Stability against breakup of charges (+3, −3, −3, +4) of masses (1.5, 1.5, 1.5, 1) in a plane

Four point charges move in a continuous plane, with H = Σ pᵢ²/2mᵢ + Σᵢ<ⱼ qᵢqⱼ/rᵢⱼ and ħ = 1. Particles 1 to 4 have charges +3, −3, −3, +4 and masses 1.5, 1.5, 1.5, 1. E is the bottom of the spectrum, at zero total momentum, with identical particles symmetric in space. Labels such as 12 name groups of particles. Is there a bound state, and by how much?

All bounds are rounded outwards (lower ones down, upper ones up), with T and the required −V rounded up. Percentages come from the printed numbers and, except the first trial function's, are rounded down.

By the HVZ theorem the continuum starts at the lowest breakup into two fragments. A trial energy proves binding only against lower bounds on those. A fragment with no attraction counts as 0, and a pair with attraction −g/r and ν = 1/mᵢ + 1/mⱼ has −2g²/ν. Triples are bounded below by a verified local energy (Barta) or by their pairs. Upper bounds come from Gaussians or from their own breakups. Rounded outwards:
12, 13: g = 9, ν = 4/3, energy −121.5
24, 34: g = 12, ν = 5/3, energy −172.8
123: [−137.52, −136.27], at least 12% below its pair 12
124, 134: [−173.05, −172.80], not shown to be below its pair 24
234: [−226.87, −225.41], at least 30% below its pair 24

The breakups, up to symmetry, are:
fragments | their charges | energy
12 + 34 | 0, +1 | −294.3
234 + 1 | −2, +3 | [−226.87, −225.41]
124 + 3 | +4, −3 | [−173.05, −172.80]
123 + 4 | −3, +4 | [−137.52, −136.27]
14 + 23 | +7, −6 | 0
The lowest is 12 + 34.

A first trial function is exp(−Σ aᵢⱼrᵢⱼ²), with a₁₂ = a₁₃ = 26, a₂₄ = a₃₄ = 39 and the rest zero. Its kinetic energy is Σaν ≈ (2 × 26 × 4/3 + 2 × 39 × 5/3) ≈ 199. Each ⟨1/r⟩ is √(2π/Ω), where Ω is the pair's resistance in a network of conductances aᵢⱼ: Ω₁₂ = Ω₁₃ = 0.02692, Ω₁₄ = 0.03205, Ω₂₃ = 0.03077, Ω₂₄ = Ω₃₄ = 0.02051. The potential energy is −18 × 15.28 + 12 × 14.00 + 9 × 14.29 − 24 × 17.50 ≈ −398. The total, about −199, is 32% short of −294.30.

Sums of such Gaussians, symmetrized and with every aᵢⱼ locally optimized as a random search adds terms, under a growing cap on their widths, give in ball arithmetic the upper bounds U. Margins are relative, and rounded down.
Gaussians | U | margin below −294.30 | seconds
1 | −237 | −19.5% | 0.01
3 | −292 | −0.782% | 0.05
8 | −316 | 7.37% | 0.2
20 | −323.00 | 9.75% | 0.7
60 | −324.52 | 10.2% | 2.3
200 | −324.64 | 10.3% | 8.3

U first passes −294.30 with eight Gaussians. The system is bound, by at least 30.3. A separate splitting of H into triples gives E ≥ −379.1, so the binding energy is at most 84.8.

In the last trial state (⟨1/r⟩ is rounded so as to raise the energy, and ⟨r⟩ is uncertified):
pairs | qᵢqⱼ | ⟨1/r⟩ | ⟨r⟩ | ⟨r⟩ of the pair alone
12, 13 | −9 | 20.211 | 0.102 | 0.0741
14 | +12 | 11.521 | 0.133 | –
23 | +9 | 12.759 | 0.123 | –
24, 34 | −12 | 22.439 | 0.0945 | 0.0694
Its potential energy is thus V ≤ −649.25, and its kinetic energy is found to be T ≤ 92.719/m₁ + 108.92/m₂ + 108.92/m₃ + 117.61/m₄. For other masses the same state, best dilated, gives E ≤ −V²/(4T). That proves binding if it's below each breakup whose fragments don't have opposite charges, since a 1/r tail binds any that do. For example:
change | T | E ≤ | those breakups ≥ | verdict
m₁ × 0.8 | 340.11 | −309.8 | −280.8 (12 + 34) | bound
m₁ × 1.25 | 312.29 | −337.4 | −307.8 (12 + 34) | bound
m₂ × 0.8 | 342.81 | −307.4 | −280.8 (12 + 34) | bound
m₂ × 1.25 | 310.13 | −339.7 | −309.4 (13 + 24) | bound
m₄ × 0.8 | 354.06 | −297.6 | −271.8 (12 + 34) | bound
m₄ × 1.25 | 301.13 | −349.9 | −317.9 (12 + 34) | bound
m₂ and m₃ × 0.8 | 360.96 | −291.9 | −265.1 (12 + 34) | bound
m₂ and m₃ × 1.25 | 295.61 | −356.4 | −322.9 (12 + 34) | bound
At the original masses it's enough that −V ≥ 618.21 > √(4 × 324.65 × 294.30). The repulsions add up to at most 253.1 and can only raise thresholds, so they could all be 12% stronger.